Ising asymmetric ladder, with J₁, J₂, J₃, J₄, J₅ and h

Each cell of an infinite asymmetric ladder has spins a and b, each ±1. A prime marks a spin of the previous cell, and a double prime one of the cell before that. The energy is the sum over cells of w = J₁ab + J₂aa′ + J₃bb′ + J₄aa″ + J₅bb″ − h(a + b). Bound the least energy per cell, E₀, over all sequences, for (J₁, J₂, J₃, J₄, J₅, h) = (9, 4, 5, −2, 5, 14), (6, 6, −1, 3, 3, 9) and (2, 6, 3, 1, 1, 7).

Write a cell (a, b) as U = ++, X = +−, Y = −+ or D = −−. A sequence is a walk v → v′ on 16 states, the last two cells, and w(x) is the cost of appending x. For any function u, u(v′) − u(v) telescopes, so E₀ ≥ min [w + u(v′) − u(v)] over all steps. Any cycle's mean cost is an upper bound, and the best u reaches the minimum mean cycle.

For (9, 4, 5, −2, 5, 14), no step is cheaper than appending U to XD, so E₀ ≥ 9 − 4 − 5 − 2 − 5 − 28 = −35. Let fₖ(v) = min [w + fₖ₋₁(v′)], with f₀ = 0, be the least cost of k steps from v.

v | w(U) | w(X) | w(Y) | w(D) | f₁ | f₂ | f₃ | f₄ | f₅ | f₆
UU | −7 | −17 | −1 | 25 | −17 | −34 | −53 | −70 | −87 | −110
UX | −17 | −7 | −11 | 35 | −17 | −36 | −53 | −70 | −93 | −110
UY | −15 | −25 | 7 | 33 | −25 | −40 | −65 | −78 | −95 | −114
UD | −25 | −15 | −3 | 43 | −25 | −40 | −65 | −80 | −105 | −118
XU | −17 | −7 | −11 | 35 | −17 | −36 | −51 | −76 | −89 | −106
XX | −27 | 3 | −21 | 45 | −27 | −46 | −63 | −78 | −103 | −116
XY | −25 | −15 | −3 | 43 | −25 | −38 | −55 | −74 | −95 | −108
XD | −35 | −5 | −13 | 53 | −35 | −50 | −75 | −90 | −115 | −128
YU | −3 | −13 | −5 | 21 | −13 | −30 | −49 | −70 | −83 | −106
YX | −13 | −3 | −15 | 31 | −15 | −40 | −53 | −70 | −89 | −110
YY | −11 | −21 | 3 | 29 | −21 | −36 | −61 | −74 | −91 | −110
YD | −21 | −11 | −7 | 39 | −21 | −36 | −61 | −76 | −101 | −114
DU | −13 | −3 | −15 | 31 | −15 | −40 | −55 | −80 | −93 | −110
DX | −23 | 7 | −25 | 41 | −25 | −50 | −63 | −80 | −99 | −120
DY | −21 | −11 | −7 | 39 | −21 | −34 | −51 | −70 | −91 | −104
DD | −31 | −1 | −17 | 49 | −31 | −46 | −71 | −86 | −111 | −124

Cutting the walk into free pieces of k steps gives E₀ ≥ min fₖ/k = −35, −25, −25, −45/2, −23, −64/3. Karp's algorithm finds the cycle (UXUYXY), which gives E₀ ≤ −53/3, leaving gaps of 26%, 11%, 11%, 7.3%, 8.0%, 5.5%. Gaps are relative to the full range of the energy per cell, from the minimum to the maximum mean cycle, 200/3. Take u = min [fₖ + (53/3)k] over k = 0 to 6. Then no excess Δ = w + u(v′) − u(v) + 53/3 is negative:

v | u | Δ(U) | Δ(X) | Δ(Y) | Δ(D)
UU | −4 | 32/3 | 0 | 26/3 | 30
UX | −14/3 | 0 | 2/3 | 4 | 92/3
UY | −12 | 44/3 | 0 | 86/3 | 50
UD | −50/3 | 0 | 14/3 | 28 | 164/3
XU | −16/3 | 2 | 34/3 | 0 | 124/3
XX | −44/3 | 0 | 62/3 | 4 | 152/3
XY | −22/3 | 0 | 16/3 | 14 | 166/3
XD | −80/3 | 0 | 74/3 | 28 | 224/3
YU | 0 | 32/3 | 0 | 2/3 | 22
YX | −14/3 | 4 | 14/3 | 0 | 80/3
YY | −8 | 44/3 | 0 | 62/3 | 42
YD | −38/3 | 0 | 14/3 | 20 | 140/3
DU | −28/3 | 10 | 58/3 | 0 | 124/3
DX | −44/3 | 4 | 74/3 | 0 | 140/3
DY | −10/3 | 0 | 16/3 | 6 | 142/3
DD | −68/3 | 0 | 74/3 | 20 | 200/3

Δ vanishes along XY → YU → UX → XU → UY → YX → XY, which repeats (UXUYXY), so E₀ = (J₄ − J₁ − J₂ − J₃ − J₅ − 2h)/3 = −53/3. No other cycle ties. A cheapest fault, …(UXUYXY) UYXY (UXUYXY)…, pays 2/3 on YU → UY. Now vary h ≥ 0 alone. As E₀ is concave, certificates at the crossings and limits (not shown) prove the whole table.

a ground state | E₀ | range
(XY) | −15 | 0 ≤ h ≤ 9
(UYXY) | (−21 − h)/2 | 9 ≤ h ≤ 13
(UXUYXY) | (−25 − 2h)/3 | 13 ≤ h ≤ 15
(UUX) | (5 − 4h)/3 | 15 ≤ h ≤ 29
(U) | 21 − 2h | h ≥ 29

For (6, 6, −1, 3, 3, 9), no step is cheaper than appending U to DY, so E₀ ≥ 6 − 6 − 1 − 3 − 3 − 18 = −25.

v | w(U) | w(X) | w(Y) | w(D) | f₁ | f₂ | f₃ | f₄ | f₅ | f₆ | f₇
UU | −1 | 1 | −13 | 13 | −13 | −26 | −33 | −48 | −67 | −74 | −87
UX | 1 | −1 | −11 | 11 | −11 | −30 | −37 | −50 | −65 | −78 | −91
UY | −13 | −11 | −1 | 25 | −13 | −20 | −35 | −54 | −61 | −74 | −89
UD | −11 | −13 | 1 | 23 | −13 | −24 | −43 | −56 | −63 | −78 | −97
XU | −7 | 7 | −19 | 19 | −19 | −32 | −39 | −54 | −73 | −80 | −93
XX | −5 | 5 | −17 | 17 | −17 | −36 | −43 | −56 | −71 | −84 | −97
XY | −19 | −5 | −7 | 31 | −19 | −26 | −39 | −54 | −67 | −80 | −93
XD | −17 | −7 | −5 | 29 | −17 | −30 | −43 | −56 | −65 | −84 | −97
YU | −7 | −5 | −7 | 19 | −7 | −20 | −35 | −42 | −61 | −74 | −83
YX | −5 | −7 | −5 | 17 | −7 | −24 | −43 | −50 | −63 | −78 | −91
YY | −19 | −17 | 5 | 31 | −19 | −26 | −41 | −60 | −67 | −80 | −95
YD | −17 | −19 | 7 | 29 | −19 | −30 | −49 | −62 | −69 | −84 | −103
DU | −13 | 1 | −13 | 25 | −13 | −26 | −39 | −48 | −67 | −80 | −87
DX | −11 | −1 | −11 | 23 | −11 | −30 | −43 | −50 | −65 | −84 | −91
DY | −25 | −11 | −1 | 37 | −25 | −32 | −45 | −60 | −67 | −86 | −99
DD | −23 | −13 | 1 | 35 | −23 | −36 | −49 | −62 | −71 | −90 | −103

So E₀ ≥ min fₖ/k = −25, −18, −49/3, −31/2, −73/5, −15, −103/7. Karp's algorithm finds the cycle (UUYXXY), which gives E₀ ≤ −37/3, leaving gaps of 27%, 12%, 8.5%, 6.7%, 4.8%, 5.6%, 5.0%. Gaps are relative to the full range, 142/3. Take u = min [fₖ + (37/3)k] over k = 0 to 7. Then no excess Δ = w + u(v′) − u(v) + 37/3 is negative:

v | u | Δ(U) | Δ(X) | Δ(Y) | Δ(D)
UU | −16/3 | 34/3 | 40/3 | 0 | 20
UX | −16/3 | 22/3 | 16/3 | 0 | 18
UY | −14/3 | 4 | 0 | 16/3 | 76/3
UD | −32/3 | 6 | 0 | 34/3 | 88/3
XU | −34/3 | 34/3 | 76/3 | 0 | 32
XX | −34/3 | 22/3 | 52/3 | 0 | 30
XY | −20/3 | 0 | 8 | 4/3 | 100/3
XD | −32/3 | 0 | 6 | 16/3 | 106/3
YU | 0 | 0 | 2 | 2/3 | 62/3
YX | −6 | 2 | 0 | 20/3 | 74/3
YY | −32/3 | 4 | 0 | 52/3 | 112/3
YD | −50/3 | 6 | 0 | 70/3 | 124/3
DU | −6 | 0 | 14 | 2/3 | 98/3
DX | −10 | 0 | 10 | 14/3 | 104/3
DY | −38/3 | 0 | 8 | 40/3 | 136/3
DD | −50/3 | 0 | 6 | 52/3 | 142/3

Δ vanishes along XY → YU → UU → UY → YX → XX → XY, which repeats (UUYXXY), so E₀ = (J₃ − J₁ − J₂ − J₄ − J₅ − 2h)/3 = −37/3. No other cycle ties. A cheapest fault, …(UUYXXY) UYXXY (UUYXXY)…, pays 2/3 on YU → UY. Now vary J₃ alone.

a ground state | E₀ | range
(UUY) | J₃ − 10 | J₃ ≤ −3
(UUYXXY) | (J₃ − 36)/3 | −3 ≤ J₃ ≤ 0
(UXY) | (−36 − J₃)/3 | 0 ≤ J₃ ≤ 9
(XY) | −6 − J₃ | J₃ ≥ 9

For (2, 6, 3, 1, 1, 7), no step is cheaper than appending U to DD, so E₀ ≥ 2 − 6 − 3 − 1 − 1 − 14 = −23.

v | w(U) | w(X) | w(Y) | w(D) | f₁ | f₂ | f₃ | f₄ | f₅
UU | −1 | 1 | −5 | 5 | −5 | −18 | −25 | −40 | −45
UX | −7 | 7 | −11 | 11 | −11 | −26 | −29 | −44 | −53
UY | −13 | −11 | 7 | 17 | −13 | −20 | −35 | −40 | −53
UD | −19 | −5 | 1 | 23 | −19 | −24 | −37 | −44 | −59
XU | −3 | 3 | −7 | 7 | −7 | −20 | −27 | −42 | −47
XX | −9 | 9 | −13 | 13 | −13 | −28 | −31 | −46 | −55
XY | −15 | −9 | 5 | 19 | −15 | −18 | −33 | −42 | −53
XD | −21 | −3 | −1 | 25 | −21 | −26 | −39 | −46 | −61
YU | −3 | −1 | −3 | 7 | −3 | −16 | −27 | −38 | −45
YX | −9 | 5 | −9 | 13 | −9 | −24 | −29 | −42 | −51
YY | −15 | −13 | 9 | 19 | −15 | −22 | −37 | −42 | −55
YD | −21 | −7 | 3 | 25 | −21 | −26 | −39 | −46 | −61
DU | −5 | 1 | −5 | 9 | −5 | −18 | −25 | −40 | −45
DX | −11 | 7 | −11 | 15 | −11 | −26 | −31 | −44 | −53
DY | −17 | −11 | 7 | 21 | −17 | −20 | −35 | −44 | −55
DD | −23 | −5 | 1 | 27 | −23 | −28 | −41 | −48 | −63

So E₀ ≥ min fₖ/k = −23, −14, −41/3, −12, −63/5. Karp's algorithm finds the cycle (UYXY), which gives E₀ ≤ −19/2, leaving gaps of 37%, 12%, 11%, 6.8%, 8.5%. Gaps are relative to the full range, 73/2. Take u = min [fₖ + (19/2)k] over k = 0 to 5. Then no excess Δ = w + u(v′) − u(v) + 19/2 is negative:

v | u | Δ(U) | Δ(X) | Δ(Y) | Δ(D)
UU | −2 | 17/2 | 11/2 | 0 | 5
UX | −7 | 11/2 | 29/2 | 0 | 14
UY | −13/2 | 3 | 0 | 29/2 | 39/2
UD | −23/2 | 0 | 9 | 29/2 | 57/2
XU | −4 | 17/2 | 19/2 | 0 | 9
XX | −9 | 11/2 | 37/2 | 0 | 18
XY | −11/2 | 0 | 1 | 23/2 | 41/2
XD | −27/2 | 0 | 13 | 29/2 | 65/2
YU | 0 | 9/2 | 3/2 | 0 | 5
YX | −5 | 3/2 | 21/2 | 0 | 14
YY | −17/2 | 3 | 0 | 37/2 | 47/2
YD | −27/2 | 0 | 9 | 37/2 | 65/2
DU | −2 | 9/2 | 11/2 | 0 | 9
DX | −7 | 3/2 | 29/2 | 0 | 18
DY | −15/2 | 0 | 1 | 31/2 | 49/2
DD | −31/2 | 0 | 13 | 37/2 | 73/2

Δ vanishes along XY → YU → UY → YX → XY, which repeats (UYXY), so E₀ = (2J₄ − J₁ − 2J₂ − h)/2 = −19/2. No other cycle ties. A cheapest fault, …(UYXY) XY (UYXY)…, pays 1 on XY → YX. Now vary h ≥ 0 alone.

a ground state | E₀ | range
(XY) | −9 | 0 ≤ h ≤ 6
(UYXY) | (−12 − h)/2 | 6 ≤ h ≤ 10
(UUY) | (7 − 4h)/3 | 10 ≤ h ≤ 16
(U) | 13 − 2h | h ≥ 16